A stack of three layers of electrons

Fermions with the Coulomb interaction fill parallel planes, each with density 1/(πr_s²) and a neutralizing background in that plane, with no tunnelling. In Hartree units, we bound the ground-state energy per particle, ε, for d = 8, 20 and 40.

Layer | Height z | Charge | r_s | Flavours | Principal masses
1 | 0 | −1 | 30 | 6 | 2, 18
2 | d | −1 | 30 | 2 | 0.5, 2
3 | 2d | −1 | 30 | 6 | 1, 5

Bounds on ε are rounded outwards (lower ones down, upper ones up). Gaps and the trial's gain come from the printed numbers.

A layer with ν flavours has kinetic energy at least t = 1/(ν m r_s²), and its Fermi sea has the exchange energy −8/(3π√ν r_s), with m the masses' geometric mean and exchange reduced by the ellipse. From above, each layer is independently a sea, a polarized sea or a crystal (a polarized determinant of Gaussians on a triangular lattice). Let x be its share of the particles.

Layer | Share x | t | Exchange | Best state | Kinetic | Potential
1 | 1/3 | 0.0000309 | −0.0107 | crystal | 0.00139 | −0.03532
2 | 1/3 | 0.000556 | −0.0194 | crystal | 0.00329 | −0.03377
3 | 1/3 | 0.0000828 | −0.0111 | crystal | 0.00219 | −0.03470
So Σxt = 0.00022 and ε ≤ −0.0323.

From below (Onsager, Lieb–Narnhofer), smear each charge of layer i, and its background, over a ball of radius Rᵢ, and let zᵢⱼ be the layers' distances. By Newton's theorem that can only lower repulsion. The smeared energy is positive, once the self-energies 3x/(5R) are added. A sheet's potential is −2πn|z|, so unsmearing the backgrounds costs xᵢ⟨|zᵢⱼ + h − h′| − zᵢⱼ⟩/r_s,j² for each ordered pair of layers, h and h′ being heights in their balls. Within a layer that's 18xR/(35r_s²). For hollow shells 3/5 and 18/35 become 1/2 and 2/3.

d = 8 | 1 | 2 | 3
R | 21.1 | 20 | 21.1
R/r_s | 0.70 | 0.67 | 0.70
self-energy | 0.00948 | 0.01000 | 0.00948
own background | 0.00402 | 0.00381 | 0.00402
The overlap 1–2 (21.1 + 20 > 8) costs 0.00325, 2–3 (20 + 21.1 > 8) costs 0.00325 and 1–3 (21.1 + 21.1 > 16) costs 0.00108. So ε ≥ 0.00022 − 0.02896 − 0.01185 − 0.00758, which certifies −0.0482.

d = 20 | 1 | 2 | 3
R | 26 | 24 | 26
R/r_s | 0.87 | 0.80 | 0.87
self-energy | 0.00769 | 0.00833 | 0.00769
own background | 0.00495 | 0.00457 | 0.00495
The overlap 1–2 (26 + 24 > 20) costs 0.00110, 2–3 (24 + 26 > 20) costs 0.00110 and 1–3 (26 + 26 > 40) costs 0.00001. So ε ≥ 0.00022 − 0.02371 − 0.01447 − 0.00221, which certifies −0.0402.

d = 40 | 1 | 2 | 3
R | 31 | 30 | 31
R/r_s | 1.0 | 1.0 | 1.0
self-energy | 0.00645 | 0.00667 | 0.00645
own background | 0.00590 | 0.00571 | 0.00590
The overlap 1–2 (31 + 30 > 40) costs 0.00010 and 2–3 (30 + 31 > 40) costs 0.00010. So ε ≥ 0.00022 − 0.01957 − 0.01751 − 0.00020, which certifies −0.0371.

ε ≥ | d = 8 | d = 20 | d = 40
equal shells | −0.0506 (R = 16.5) | −0.0421 (R = 20) | −0.0385 (R = 25)
unequal shells | −0.0505 | −0.0420 | −0.0385
unequal balls | −0.0482 | −0.0402 | −0.0371
best gap/0.0325, the trial's gain over Σxt | 49% | 24% | 15%